Heisenberg network of six spins with a mode that reaches two spins

With Pauli matrices X, Y, Z, and no cut-off on the quanta, whose energy is the unit,
H = h + a†a + gV(a + a†), g = 0.5,
h = X₁X₂ + Y₁Y₂ + Z₁Z₂ + X₁X₆ + Y₁Y₆ + Z₁Z₆ + X₂X₃ + Y₂Y₃ + Z₂Z₃ + X₂X₄ + Y₂Y₄ + Z₂Z₄ + X₂X₅ + Y₂Y₅ + Z₂Z₅ + X₃X₄ + Y₃Y₄ + Z₃Z₄ + X₃X₅ + Y₃Y₅ + Z₃Z₅ + X₃X₆ + Y₃Y₆ + Z₃Z₆ + X₄X₅ + Y₄Y₅ + Z₄Z₅ + X₄X₆ + Y₄Y₆ + Z₄Z₆ + X₅X₆ + Y₅Y₆ + Z₅Z₆,
V = Z₂ + Z₄.
Enclose the lowest energy E.

Bounds, which may include a small safety margin, are rounded outwards (lower ones down, upper ones up). Gaps come from the printed numbers.

h has the lowest level −11.000. With |A|² = A†A, dropping |a + gV|² leaves h − 0.25V² ≥ −11.634, where
V² = 2 + 2Z₂Z₄.
The bound ignores the commutators
C = [h, V] = −2i(X₁Y₂ − Y₁X₂ − X₂Y₃ + Y₂X₃ − X₂Y₅ + Y₂X₅ + X₃Y₄ − Y₃X₄ − X₄Y₅ + Y₄X₅ − X₄Y₆ + Y₄X₆),
D = [V, C] = −4(X₁X₂ + Y₁Y₂ + X₂X₃ + Y₂Y₃ + X₂X₅ + Y₂Y₅ + X₃X₄ + Y₃Y₄ + X₄X₅ + Y₄Y₅ + X₄X₆ + Y₄Y₆),
C†C = 48 − 8(Z₁Z₂ − X₁X₃ − Y₁Y₃ − X₁X₅ − Y₁Y₅ + Z₂Z₃ + Z₂Z₅ + Z₃Z₄ − X₃X₆ − Y₃Y₆ + Z₄Z₅ + Z₄Z₆ − X₅X₆ − Y₅Y₆) + 16(X₂X₄ + Y₂Y₄ + X₃X₅ + Y₃Y₅) + 8(X₁Y₂X₃Y₄ − X₁Y₂Y₃X₄ − Y₁X₂X₃Y₄ + Y₁X₂Y₃X₄ − X₁Y₂X₄Y₅ + X₁Y₂Y₄X₅ + Y₁X₂X₄Y₅ − Y₁X₂Y₄X₅ − X₁Y₂X₄Y₆ + X₁Y₂Y₄X₆ + Y₁X₂X₄Y₆ − Y₁X₂Y₄X₆ − X₂X₃Y₄Y₅ − X₂Y₃Y₄X₅ − Y₂X₃X₄Y₅ − Y₂Y₃X₄X₅ + X₂Y₃X₄Y₆ − X₂Y₃Y₄X₆ − Y₂X₃X₄Y₆ + Y₂X₃Y₄X₆ + X₂X₄Y₅Y₆ − X₂Y₄Y₅X₆ − Y₂X₄X₅Y₆ + Y₂Y₄X₅X₆) + 16(X₂Y₃X₄Y₅ + Y₂X₃Y₄X₅).

Eigenstates have ⟨[H, Va]⟩ = ⟨(C − V)a − gV²⟩ = 0. Adding cg times this and its adjoint turns the square into |a + g(1 − c)V − gcC|², and leaves h − g²[(1 + c²)V² − c(1 − c)D + c²C†C]. Its lowest level, a lower bound on E for any c, is at least −11.423 at c = 0.05, −11.313 at 0.1, −11.302 at 0.15, −11.396 at 0.2 and −11.602 at 0.25 (near the best of eleven values tried, 30 ms in all). For c = 0.15 the operator is
h − 0.255625V² + 0.031875D − 0.005625C†C.

The adiabatic bound works with the coordinate q = (a + a†)/2 instead. The zero-point energy of an oscillator of frequency κ gives a†a ≥ (1 − κ²)q² − (1 − κ)/2, and what is left can be minimized at each q. The lowest level of h + qV is concave in q, so it lies above its chords, and its slope is at most 2 in size. At q = 0, ±0.2, …, ±1.2 it is at least −11.001, −11.029, −11.113, −11.245, −11.416, −11.619, −11.848. With κ = 0.6 the worst piece is −10.849 − 0.66q + 0.64q² − 0.2, at q ≈ 0.516, so E ≥ −11.220. A finer and wider grid gives −11.215 at κ = 0.6, and a coherent state at q = 0 gives E ≤ −10.999.

Ritz gives −11.131 with 1 quantum, −11.1512 with 2 and −11.155405 with 4. From below, E ≥ x if every 64×64 pivot Fₙ = h + n − x − (n + 1)g²VFₙ₊₁⁻¹V is positive, where a completed square shows Fₙ ≥ n/2 for large n. With that and Ritz at 17 quanta, E is in [−11.1554727, −11.1554726] (0.1 s). Relative to the shift from h's level (≈ 0.155) the gaps are 309% (square), 95% (commutator) and 38% (adiabatic).

uncertified means | h | V² | D | C†C
lowest level at c = 0 | −10.98 | 2.62 | 20.89 | 56.47
at c = 0.15 | −10.98 | 2.60 | 20.84 | 56.94
Ritz state, with ⟨a†a⟩ ≈ 0.074 | −10.87 | 2.54 | 20.52 | 61.66

As g varies, with the lower bounds on the left:
g | square | commutator (c) | adiabatic (κ) | E | coherent state
0.125 | −11.039 | −11.018 (0.15) | −11.016 (0.97) | [−11.009, −11.008] | −10.999
0.25 | −11.155 | −11.073 (0.15) | −11.051 (0.9) | [−11.035, −11.034] | −10.999
0.375 | −11.351 | −11.166 (0.15) | −11.115 (0.8) | [−11.082, −11.081] | −10.999
0.5 | −11.634 | −11.302 (0.15) | −11.215 (0.6) | [−11.156, −11.155] | −10.999
0.75 | −12.484 | −11.744 (0.15) | −11.670 (0.2) | [−11.458, −11.457] | −11.226
1 | −13.769 | −12.623 (0.1) | −12.778 (0.1) | [−12.364, −12.363] | −12.297